Exactly solvable pieces for the spin-1 Heisenberg model on the stacked kagome lattice, J = (1/4, 1)

Spins 1 sit on the infinite stacked kagome lattice (identical layers directly above each other). Its 3D cell has three sites (A1 to A3), and A2(0,1,0) is A2 shifted by (0,1,0) cells. Each cell's nine bonds form two symmetry classes:
class 1, J₁ = 1/4: A1–A2, A1–A2(0,1,0), A1–A3, A1–A3(−1,1,0), A2–A3, A2–A3(−1,0,0) (in a layer, making sheets)
class 2, J₂ = 1: A1–A1(0,0,1), A2–A2(0,0,1), A3–A3(0,0,1) (between layers, making chains)
H = Σ J Sᵢ·Sⱼ counts each bond once, with ħ = 1. Bound the ground-state energy per site, e.

Decimal bounds are rounded outwards (lower ones down, upper ones up). Gaps and percentages come from the printed numbers.

Let cₖ be the mean of ⟨S·S⟩ over class k. The classes have 2 and 1 bonds per site, so e = (1/2)c₁ + c₂. An operator inequality on a small piece, averaged over its symmetry copies, constrains c₁ and c₂ in any state. Minimizing e under such constraints gives a lower bound. A piece's sites are numbered as listed, and a sum of spins shares its letter with its quantum number.

Single bonds allow −2 ≤ c₁, c₂ ≤ 1, so e ≥ −3, with the optimum c = (−2, −2).

Stars.
(a) On the three-arm star {A1, A2, A1(0,0,1), A1(0,0,−1)}, K = S₂+S₃+S₄ and T = S₁+K give S₁·K = (1/2)T(T+1) − (1/2)K(K+1) − 1, with minimum −4 at (K, T) = (3, 2) (next −3 at (2, 1), then −2 at (1, 0)). Its bonds 1–2 (class 1) and 1–3, 1–4 (class 2) give c₁ + 2c₂ ≥ −4, which the last optimum's −6 violates.
By (a), e = (1/2)(c₁ + 2c₂) ≥ −2, now at c = (−1, −3/2).

Simplices.
(b) On the triangle {A1, A2, A3}, T = S₁+S₂+S₃ gives S₁·S₂ + S₁·S₃ + S₂·S₃ = (1/2)T(T+1) − 3, with minimum −3 at T = 0 (next −2 at 1, then 0 at 2). Its three bonds of class 1 give 3c₁ ≥ −3, which the last optimum's −3 just meets.
They gain nothing, as c = (−1, −3/2) still satisfies the one inequality kept for these pieces.

Complete multipartite pieces.
(c) On the square {A1, A2(0,0,1), A2, A1(0,0,1)} (opposite corners first), K = S₁+S₂, L = S₃+S₄ and T = K+L give K·L = (1/2)T(T+1) − (1/2)L(L+1) − (1/2)K(K+1), with minimum −6 at (K, L, T) = (2, 2, 0) (next −5 at (2, 2, 1)). Its bonds 1–3, 2–4 (class 1) and 1–4, 2–3 (class 2) give 2c₁ + 2c₂ ≥ −6, which the last optimum's −5 satisfies.
They gain nothing, as c = (−1, −3/2) still satisfies the one inequality kept for these pieces.

Pieces with weighted inner bonds.
(d) On the 5-site piece {A1, A1(0,0,1), A1(0,0,−1), A2, A3}, K = S₄+S₅, L = S₂+S₃+K and T = S₁+L give 2S₁·L + S₄·S₅ = T(T+1) − L(L+1) + (1/2)K(K+1) − 4, with minimum −9 at (K, L, T) = (1, 3, 2) and (2, 4, 3) (next −8 at (0, 2, 1)). Its bonds 1–4, 1–5, 4–5 (class 1) and 1–2, 1–3 (class 2), counted with their weights, give 5c₁ + 4c₂ ≥ −9, which the last optimum's −11 violates.
The new optimum also rests on a piece of an earlier kind.
(e) On the two-arm star {A1, A1(0,0,1), A1(0,0,−1)}, K = S₂+S₃ and T = S₁+K give S₁·K = (1/2)T(T+1) − (1/2)K(K+1) − 1, with minimum −3 at (K, T) = (2, 1) (next −2 at (1, 0), then −1 at (1, 1) and (2, 2)). Its two bonds of class 2 give 2c₂ ≥ −3, which the last optimum's −3 just meets.
By (e) and (d), e = (3/10)(2c₂) + (1/10)(5c₁ + 4c₂) ≥ −9/10 − 9/10 = −9/5, now at c = (−3/5, −3/2).

Trial states give upper bounds.
Point the spins in a plane, with A1 at 0°, A2 at 120°, A3 at 240°, and turn them by 0°, 0° and 180° per cell along the three axes. Then c₁ = cos 120° and c₂ = cos 180°, so e ≤ −5/4 = −1.25.
Put A3 down and A1 and A2 up, reversing with each step along the third axis. Then 4 of 6 and 3 of 3 bonds are antiparallel, so c = (−1/3, −1) and e ≤ −7/6 < −1.1666.
On each antiparallel bond of class 2, with i up and j down, now apply exp(−2iθ SˣᵢSʸⱼ), and write s = sin θ, u = cos θ. These gates commute, and a partner of spin S shortens a site's mean spin by u^(2S). Summing 2S over a site's partners gives m = 4. With g = uᵐ⁻¹, a gated bond's ⟨S·S⟩ is multiplied by gᵢgⱼ + s(gᵢ + gⱼ), and any other's by u^(2S) for each partner that its ends don't share:
  c₁ = −(1/3)u⁸
  c₂ = −u⁶ − 2su³
At s = 0.23, c ≈ (−0.2682, −1.2735) and e ≤ −1.4076.
Or isolate the bonds {A1, A1(0,0,1)}, {A2, A2(0,0,1)} and {A3, A3(0,0,1)}, repeated by (1,0,0), (0,1,0) and (0,0,2). Rotation-averaged ground states make all other bonds vanish. So e ≤ (−3 × 2)/6 = −1.

Each row keeps the pieces above it, except in the last column. Gaps run from the exact fractions above to the −1.4076 of the gated state, relative to its magnitude.
pieces added | inequalities kept for these pieces (the strongest for each left side) | e ≥ | gap | e ≥ from these and single bonds
single bonds | 4 | −3.0000 | 113% | −3.0000
stars | 6 | −2.0000 | 42% | −2.0000
simplices | 1 | −2.0000 | 42% | −2.5000
complete multipartite pieces | 1 | −2.0000 | 42% | −2.5000
pieces with weighted inner bonds | 14 | −1.8000 | 28% | −2.1000
The last column also rests on:
  for simplices, e = c₂ + (1/6)(3c₁) ≥ −2 − 1/2 = −5/2
  for complete multipartite pieces, e = (1/2)c₂ + (1/4)(2c₁ + 2c₂) ≥ −1 − 3/2 = −5/2
  for pieces with weighted inner bonds, e = (3/5)c₂ + (1/10)(5c₁ + 4c₂) ≥ −6/5 − 9/10 = −21/10
Of the inequalities kept in all rows together, 17 aren't printed above, as no bound in the table needs them.

So −1.8000 ≤ e ≤ −1.4076. The gated state leaves slack 0.4530 in (e) and 2.5650 in (d). Multiplied by 3/10 and 1/10, that is 35% and 65% of the gap of 0.3924. With e ≤ −1.4076, the inequalities above force −1.000 ≤ c₁ ≤ 0.185; −1.500 ≤ c₂ ≤ −0.907.

Varying J₁ alone also uses:
  10c₁ ≥ −8, from weights 2 (1–2, 1–3, 1–4, 1–5) and 1 (2–3, 4–5) on the bow tie {A1, A2, A3, A2(0,1,0), A3(−1,1,0)}
  10c₁ + 4c₂ ≥ −12, from weights 2 (1–2, 1–3, 1–4, 1–5, 1–6, 1–7) and 1 (4–5, 6–7) on the 7-site piece {A1, A1(0,0,1), A1(0,0,−1), A2, A3, A2(0,1,0), A3(−1,1,0)}
The bound is then a broken line:
J₁ | optimal c | e ≥
0 to 5/4 | (−3/5, −3/2) | −3/2 − (6/5)J₁
5/4 to 2 | (−4/5, −1) | −1 − (8/5)J₁